⁷⁰Br in the p3/2–f5/2–p1/2 shell model with a contact force, spin 0

⁷⁰Br is modelled as seven protons and seven neutrons outside an inert ⁵⁶Ni core, in the finite basis of the orbits 1p3/2, 0f5/2 and 1p1/2 at ε = 0, 0.8 and 1.1 MeV. They interact only through the contact force −C b³ δ(r₁ − r₂), for oscillator orbitals of length b, with C = 100 MeV for pairs of isospin 0 and 80 MeV for isospin 1. Bound E, the lowest of the 2,533 levels with spin I = 0.

Bounds are rounded outwards (lower ones down, upper ones up). Gaps come from the printed numbers, and each set of other percentages is rounded to sum to 100%, counting any unlisted rest.

Diagonal elements of the interaction V, in MeV:
p3/2–p3/2, J = 0…3: −2.88, −2.16, −0.58, −2.16
p3/2–f5/2, J = 1…4: −2.46, −0.98, −0.51, −0.98 (T = 0) and 0, −0.19, 0, −0.63 (T = 1)
p3/2–p1/2, J = 1, 2: −3.60, −2.16 (T = 0) and 0, −1.15 (T = 1)
f5/2–f5/2, J = 0…5: −2.92, −1.98, −0.67, −1.11, −0.28, −1.74
f5/2–p1/2, J = 2, 3: −0.55, −1.37 (T = 0) and −0.66, 0 (T = 1)
p1/2–p1/2, J = 0, 1: −1.44, −1.80
Between J = 0 pairs in p3/2, f5/2, p1/2, V ≈ [−2.88, −1.34, −2.04; −1.34, −2.92, −0.95; −2.04, −0.95, −1.44].

Average over all determinants of protons (p3/2)⁴ (f5/2)³, neutrons (p3/2)⁴ (f5/2)³. Pair counts times means of the unrounded V, isospin 0 then 1, are 10·(−2.1608) + 18·(−0.9603) for p3/2–p3/2, 12·(−1.0268) + 36·(−0.2738) for p3/2–f5/2 and 5.25·(−1.5634) + 9.75·(−0.5837) for f5/2–f5/2. With Σε = 4.8, this centroid, taken without regard to spin, is −70.17.

H is the sum over 91 pairs of V + (ε₁ + ε₂)/13, whose lowest eigenvalues, with their (J, T), are at least −5.647 (1, 0), −5.331 (0, 1), −3.247 (1, 0), −2.293 (3, 0), −2.120 (2, 0) and −2.031 (3, 0). So E ≥ 91·(−5.647) ≥ −513.88. By Yang's bound one pair state holds at most 14·12/(2·24) = 7/2 pairs, so filling the multiplets gives E ≥ (21/2)·(−5.647) + (21/2)·(−5.331) + (21/2)·(−3.247) + (49/2)·(−2.293) + (35/2)·(−2.120) + (35/2)·(−2.031) ≥ −278.19.

Minimizing ⟨H⟩ over two-body density matrices that obey necessary conditions gives a lower bound. Coupled to good angular momentum, the matrix has 63 entries, with ⟨I²⟩ = 0. D, Q and G require ⟨O†O⟩ ≥ 0 for O = aa, a†a† and a†a, and T1 and T2 require ⟨O†O + OO†⟩ ≥ 0 for a†a†a† and a†a†a, in blocks labelled by the rank and isospin of O. Where a row's optimum clearly violates a block not yet imposed, one is named.
conditions | blocks, largest size | E ≥ | gap | violated eigenvalue | time
D | 10, 5 | −438.86 | 1278% | G(0, 1): −11 | 20 ms
DQ | 20, 5 | −230.69 | 500% | G(0, 1): −3.9 | 30 ms
DG | 22, 8 | −104.97 | 30% | Q(2, 0): −0.17 | 60 ms
DQG | 32, 8 | −103.47 | 24% | T2(3/2, 1/2): −0.15 | 0.1 s
+T1 | 45, 22 | −102.02 | 19% | T2(5/2, 1/2): −0.088 | 0.2 s
+T2 | 60, 66 | −99.10 | 8.1% | – | 0.9 s
From above, diagonalization (69,784 states, 6 s) gives −96.92. So −99.10 ≤ E ≤ −96.92 MeV, with the lower bound from the +T2 row, whose own certificate isn't printed. Gaps to that upper bound are shares of 26.75 MeV, the trial state's gain below the centroid.

In the trial state, the DQG certificate's squares make up its gap of 6.55 MeV (G 90%, Q 7%, D 3%). Of its 12 G blocks, these matter most. Listed, from unrounded values, are the lowest eigenvalue at the DQ optimum, the MeV lost if the block is dropped, its squares' value in the trial state, and the main transitions in its leading square (where that is well determined).
block | eigenvalue | loss | value | transitions
(0, 1) | −3.94 | 17 | 1.85 | 44% f5/2→f5/2, 36% p3/2→p3/2, 20% p1/2→p1/2
(1, 1) | −1.99 | 5.6 | 1.39 | 28% p3/2→p3/2, 28% p1/2→p3/2, 20% f5/2→f5/2
(1, 0) | −3.86 | 5.2 | 0.16 | –
(3, 0) | −1.07 | 2.5 | 0.13 | 78% f5/2→f5/2, 17% f5/2→p3/2, 4% f5/2→p1/2
(2, 0) | −1.54 | 2.4 | 0.60 | 60% f5/2→p1/2, 21% f5/2→p3/2, 11% p1/2→f5/2
(4, 0) | −0.60 | 0.51 | 0.71 | 84% f5/2→p3/2, 15% p3/2→f5/2
(3, 1) | −1.75 | 0.42 | 0.61 | 49% f5/2→p1/2, 38% f5/2→f5/2, 8% f5/2→p3/2
(2, 1) | −3.89 | 0.16 | 0.40 | 22% f5/2→f5/2, 22% f5/2→p1/2, 21% p1/2→p3/2

The orbits' occupations (uncertified), and the number of pairs in the fullest J = 0 isotriplet:
optimum | p3/2 | f5/2 | p1/2 | pairs
DQ | 4.00 | 8.00 | 2.00 | 1.00
DQG | 6.98 | 3.60 | 3.42 | 3.19
+T1 | 7.08 | 3.42 | 3.50 | 3.30
+T2 | 7.53 | 2.81 | 3.65 | 3.22
diagonalization | 7.87 | 2.23 | 3.90 | 3.05

With ⟨H⟩ ≤ −96.92 added, the last rung proves that the lowest state has, on average, 6.64 to 7.99 nucleons in p3/2, 2.06 to 4.00 in f5/2 and 2.86 to 4.00 in p1/2. So f5/2 holds at least 2.00 fewer than the 6 of simple filling.